Concavity in a coupling for Rydberg atoms with blockade on an open chain of four sites

The bonds ⟨ij⟩ are 1–2, 2–3, 3–4. Each atom is 0 or 1 (excited, at energy δ), and bonded atoms are never both excited. Each allowed flip has amplitude −g. Bound the lowest eigenvalue E(δ) over the whole range given, and at its midpoint the ground-state mean O of dH/dδ, which is the number of excited sites.
  (a) g = 2 on sites 1, 4 and 3 elsewhere; −4 ≤ δ ≤ 2
  (b) g = 1; −2 ≤ δ ≤ 0
  (c) g = 3; −4 ≤ δ ≤ 2
  (d) g = 3; 1 ≤ δ ≤ 3

Bounds are rounded outwards (lower ones down, upper ones up). Percentages come from the rounded numbers as printed.

(a) No off-diagonal element is positive, so by Perron–Frobenius some ground state is nonnegative and has every symmetry. Up to the site permutation (1 4)(2 3), the amplitudes (with their weights) are ψ₁ on 0000 (1), ψ₂ on 1000 (2), ψ₃ on 0100 (2), ψ₄ on 1010 (2), ψ₅ on 1001 (1). The weight w counts the configurations that share an amplitude. H is symmetric for the squared norm Σ wψ², and ⟨H⟩ = Σ wψ(Hψ)/Σ wψ². On the amplitudes, H acts as
  (Hψ)₁ = −4ψ₂ − 6ψ₃
  (Hψ)₂ = −2ψ₁ + δψ₂ − 3ψ₄ − 2ψ₅
  (Hψ)₃ = −3ψ₁ + δψ₃ − 2ψ₄
  (Hψ)₄ = −3ψ₂ − 2ψ₃ + 2δψ₄
  (Hψ)₅ = −4ψ₂ + 2δψ₅

For any positive ψ, the lowest level is a weighted average of the entry-by-entry ratios Hψ/ψ, as the overlap of ψ with that nonnegative ground state shows. So the least ratio is a lower bound (Barta). Barta's bound at the two ends:
  at δ = −4, ψ = (31, 46, 28, 57, 54) gives Hψ = (−352, −525, −319, −650, −616) and E ≥ −525/46 ≥ −11.42
  at δ = 2, ψ = (47, 22, 24, 13, 10) gives Hψ = (−232, −109, −119, −62, −48) and E ≥ −119/24 ≥ −4.96
A minimum of linear functions is concave, so in between E lies above the chord through these bounds: E ≥ −7.116 + 1.076δ, with its left end kept and its slope rounded down.

The trial state (13, 11, 9, 9, 8) gives
  E ≤ [−1274 − 1518 − 1026 − 918 − 352 + (242 + 162 + 324 + 128)δ]/(169 + 242 + 162 + 162 + 64) = (−5088 + 856δ)/799,
so −8.192 ≤ E(−1) ≤ −7.43. The midpoint's ground state is a trial state at both ends, so E(midpoint ± s) ≤ E(midpoint) ± sO. Thus (−4.96 + 7.43)/3 ≤ O ≤ (−7.43 + 11.42)/3, or 0.823 ≤ O ≤ 1.330. Numerically (uncertified) E(−1) ≈ −7.442 and O ≈ 1.081, so the range is 47% of |O|.

(b) Now
  (Hψ)₁ = −2ψ₂ − 2ψ₃
  (Hψ)₂ = −ψ₁ + δψ₂ − ψ₄ − ψ₅
  (Hψ)₃ = −ψ₁ + δψ₃ − ψ₄
  (Hψ)₄ = −ψ₂ − ψ₃ + 2δψ₄
  (Hψ)₅ = −2ψ₂ + 2δψ₅

Barta's bound at the two ends:
  at δ = −2, ψ = (23, 39, 21, 46, 60) gives Hψ = (−120, −207, −111, −244, −318) and E ≥ −69/13 ≥ −5.31
  at δ = 0, ψ = (32, 25, 18, 16, 19) gives Hψ = (−86, −67, −48, −43, −50) and E ≥ −43/16 ≥ −2.69
The chord gives E ≥ −2.69 + 1.31δ.

The trial state (7, 8, 5, 7, 9) gives
  E ≤ [−182 − 368 − 140 − 182 − 144 + (128 + 50 + 196 + 162)δ]/(49 + 128 + 50 + 98 + 81) = (−1016 + 536δ)/406,
so −4.000 ≤ E(−1) ≤ −3.82. The ends then give (−2.69 + 3.82) ≤ O ≤ (−3.82 + 5.31), or 1.130 ≤ O ≤ 1.490. Numerically E(−1) ≈ −3.824 and O ≈ 1.330, so the range is 27% of |O|.

(c) Now
  (Hψ)₁ = −6ψ₂ − 6ψ₃
  (Hψ)₂ = −3ψ₁ + δψ₂ − 3ψ₄ − 3ψ₅
  (Hψ)₃ = −3ψ₁ + δψ₃ − 3ψ₄
  (Hψ)₄ = −3ψ₂ − 3ψ₃ + 2δψ₄
  (Hψ)₅ = −6ψ₂ + 2δψ₅

Barta's bound at the two ends:
  at δ = −4, ψ = (28, 38, 22, 37, 47) gives Hψ = (−360, −488, −283, −476, −604) and E ≥ −476/37 ≥ −12.87
  at δ = 2, ψ = (32, 19, 15, 10, 11) gives Hψ = (−204, −121, −96, −62, −70) and E ≥ −32/5 = −6.4
The chord gives E ≥ −8.558 + 1.078δ, with its left end kept and its slope rounded down.

The trial state (8, 7, 5, 5, 6) gives
  E ≤ [−576 − 798 − 390 − 360 − 252 + (98 + 50 + 100 + 72)δ]/(64 + 98 + 50 + 50 + 36) = (−2376 + 320δ)/298,
so −9.636 ≤ E(−1) ≤ −9.04. The ends then give (−6.4 + 9.04)/3 ≤ O ≤ (−9.04 + 12.87)/3, or 0.880 ≤ O ≤ 1.277. Numerically E(−1) ≈ −9.049 and O ≈ 1.085, so the range is 37% of |O|.

(d) Now
  (Hψ)₁ = −6ψ₂ − 6ψ₃
  (Hψ)₂ = −3ψ₁ + δψ₂ − 3ψ₄ − 3ψ₅
  (Hψ)₃ = −3ψ₁ + δψ₃ − 3ψ₄
  (Hψ)₄ = −3ψ₂ − 3ψ₃ + 2δψ₄
  (Hψ)₅ = −6ψ₂ + 2δψ₅

Barta's bound at the two ends:
  at δ = 1, ψ = (56, 38, 29, 22, 25) gives Hψ = (−402, −271, −205, −157, −178) and E ≥ −201/28 ≥ −7.18
  at δ = 3, ψ = (44, 23, 19, 11, 12) gives Hψ = (−252, −132, −108, −60, −66) and E ≥ −132/23 ≥ −5.74
The chord gives E ≥ −7.9 + 0.72δ.

The trial state (15, 9, 7, 5, 5) gives
  E ≤ [−1440 − 1350 − 840 − 480 − 270 + (162 + 98 + 100 + 50)δ]/(225 + 162 + 98 + 50 + 25) = (−4380 + 410δ)/560,
so −6.460 ≤ E(2) ≤ −6.35. The ends then give (−5.74 + 6.35) ≤ O ≤ (−6.35 + 7.18), or 0.610 ≤ O ≤ 0.830. Numerically E(2) ≈ −6.363 and O ≈ 0.716, so the range is 31% of |O|.